Quantum Max Cut on a graph with 7 vertices and 13 edges

On 7 qubits, hᵢⱼ = (1 − SWAPᵢⱼ)/2 projects on a singlet. Bound the top eigenvalue λ of Σ hᵢⱼ over the 13 edges 1–2, 1–4, 2–3, 2–4, 2–7, 3–4, 3–5, 4–5, 4–6, 4–7, 5–6, 5–7, 6–7.

Bounds are rounded outwards (lower ones down, upper ones up). Percentages come from the printed bounds, and the share of λ that the matching achieves is rounded down.

Any state's score bounds λ from below. A maximum cut, {1,3,6,7} | {2,4,5}, misses 2–4, 4–5, 6–7, and scores 10/2 as a product state. Singlets on the matching 2–7, 3–5, 4–6 leave 1/4 on the other edges, and score 3 + 10/4 = 5.5.

From above, a star of d edges has Σh ≤ (d+1)/2, so the positive parts of 2⟨h⟩ − 1 form a fractional matching. Its dual, yᵢ + yⱼ ≥ 1 with y = 1/2 on every vertex, gives λ ≤ (13 + 3.5)/2 = 8.25.

Squares of Hermitian operators are nonnegative, and expand by h² = h and {hᵢⱼ, hᵢₖ} = (hᵢⱼ + hᵢₖ − hⱼₖ)/2.
  (5 − 2(h₁₂ + h₂₃ + h₂₄) − 3h₂₇)² = 25 − 9(h₁₂ + h₂₃ + h₂₄) − 12h₂₇ − 2(h₁₃ + h₁₄ + h₃₄) − 3(h₁₇ + h₃₇ + h₄₇), weight 16
  (7 − 3(h₁₂ + h₂₃) − 2h₂₄ − 4h₂₇)² = 49 − 19.5(h₁₂ + h₂₃) − 14h₂₄ − 24h₂₇ − 4.5h₁₃ − 3(h₁₄ + h₃₄) − 6(h₁₇ + h₃₇) − 4h₄₇, weight 4
  (7 − 3(h₂₃ + h₃₄) − 5h₃₅)² = 49 − 21(h₂₃ + h₃₄) − 30h₃₅ − 4.5h₂₄ − 7.5(h₂₅ + h₄₅), weight 4
  (4 − 2(h₁₄ + h₄₆) − (h₃₄ + h₄₅ + h₄₇))² = 16 − 7(h₁₄ + h₄₆) − 4(h₃₄ + h₄₅ + h₄₇) − (h₁₃ + h₁₅ + h₁₇ + h₃₆ + h₅₆ + h₆₇) − 2h₁₆ − 0.5(h₃₅ + h₃₇ + h₅₇), weight 25
  (2 − (h₃₅ + h₄₅ + h₅₆ + h₅₇))² = 4 − 1.5(h₃₅ + h₄₅ + h₅₆ + h₅₇) − 0.5(h₃₄ + h₃₆ + h₃₇ + h₄₆ + h₄₇ + h₆₇), weight 95
  (7 − 3(h₂₇ + h₄₇ + h₅₇) − 4h₆₇)² = 49 − 18(h₂₇ + h₄₇ + h₅₇) − 22h₆₇ − 4.5(h₂₄ + h₂₅ + h₄₅) − 6(h₂₆ + h₄₆ + h₅₆), weight 1
  (3 − 2(h₁₂ + h₁₄ + h₂₄))² = 9 − 6(h₁₂ + h₁₄ + h₂₄), weight 14
  (3 − 2(h₃₄ + h₃₅ + h₄₅))² = 9 − 6(h₃₄ + h₃₅ + h₄₅), weight 5
  (3 − 2(h₄₆ + h₄₇ + h₆₇))² = 9 − 6(h₄₆ + h₄₇ + h₆₇), weight 13
  (3 − 2(h₅₆ + h₅₇ + h₆₇))² = 9 − 6(h₅₆ + h₅₇ + h₆₇), weight 22
The weighted sum is ≥ 0, with constant 16×25 + 4×49 + 4×49 + 25×16 + 95×4 + 49 + 14×9 + 5×9 + 13×9 + 22×9 = 2107. Dropping non-edges, each coefficient of −h should reach 306:
  1–2: 16×9 + 4×19.5 + 14×6 = 306
  1–4: 16×2 + 4×3 + 25×7 + 14×6 = 303, short by 3
  2–3: 16×9 + 4×19.5 + 4×21 = 306
  2–4: 16×9 + 4×14 + 4×4.5 + 4.5 + 14×6 = 306.5
  2–7: 16×12 + 4×24 + 18 = 306
  3–4: 16×2 + 4×3 + 4×21 + 25×4 + 95×0.5 + 5×6 = 305.5, short by 0.5
  3–5: 4×30 + 25×0.5 + 95×1.5 + 5×6 = 305, short by 1
  4–5: 4×7.5 + 25×4 + 95×1.5 + 4.5 + 5×6 = 307
  4–6: 25×7 + 95×0.5 + 6 + 13×6 = 306.5
  4–7: 16×3 + 4×4 + 25×4 + 95×0.5 + 18 + 13×6 = 307.5
  5–6: 25×1 + 95×1.5 + 6 + 22×6 = 305.5, short by 0.5
  5–7: 25×0.5 + 95×1.5 + 18 + 22×6 = 305, short by 1
  6–7: 25×1 + 95×0.5 + 22 + 13×6 + 22×6 = 304.5, short by 1.5
Since h ≤ 1, λ ≤ (2107 + 7.5)/306 < 6.9102.

Diagonalization certifies 6.49888 ≤ λ ≤ 6.49889. Measured from the lower end, the stars are 27% off and these squares 6.3%. At level k of a hierarchy, a semidefinite program finds the best sum of squares of degree-k polynomials in Paulis or swaps:
  Pauli level 1 (21 moments): λ ≤ 8.5001, 31% off
  swap level 1 (126 moments): λ ≤ 6.5292, 0.47% off
  Pauli level 2 (126 moments): λ ≤ 6.5034, 0.070% off
  swap level 2 (231 moments, 2 s): λ ≤ 6.49889, <0.001% off

Uncertified ⟨h⟩ at swap level 1 (in brackets, the top eigenstate): 0.64 (0.63) on 1–2, 0.68 (0.66) on 1–4, 0.63 (0.62) on 2–3, 0.10 (0.08) on 2–4, 0.69 (0.72) on 2–7, 0.49 (0.55) on 3–4, 0.75 (0.69) on 3–5, 0.07 (0.04) on 4–5, 0.67 (0.68) on 4–6, 0.46 (0.50) on 4–7, 0.54 (0.60) on 5–6, 0.61 (0.65) on 5–7, 0.22 (0.09) on 6–7. The relaxation puts 7.576 on the 21 pairs within {1…7}, where a total spin ≥ 1/2 allows (7 − 1)(7 + 3)/8 = 7.5. That constraint alone gives 6.5209, closing 27% of the gap.

Total spin 7/2 scores 0. For each lower total spin S, the top eigenvalue, and its bound from swap level 1 with ⟨hS²⟩ = S(S+1)⟨h⟩ imposed:
  S = 5/2, irrep [6,1], dimension 7 − 1 = 6: 3.5; bound 3.501
  S = 3/2, irrep [5,2], dimension 21 − 7 = 14: x/2 ≈ 5.446, where x⁴ − 35x³ + 454x² − 2586x + 5458 = 0; bound 5.446
  S = 1/2, irrep [4,3], dimension 35 − 21 = 14: 6.499; bound 6.519
Only S = 1/2 has a bound reaching λ.

By the printed squares alone, the matching achieves 5.5/6.9102 ≥ 79.5% of λ.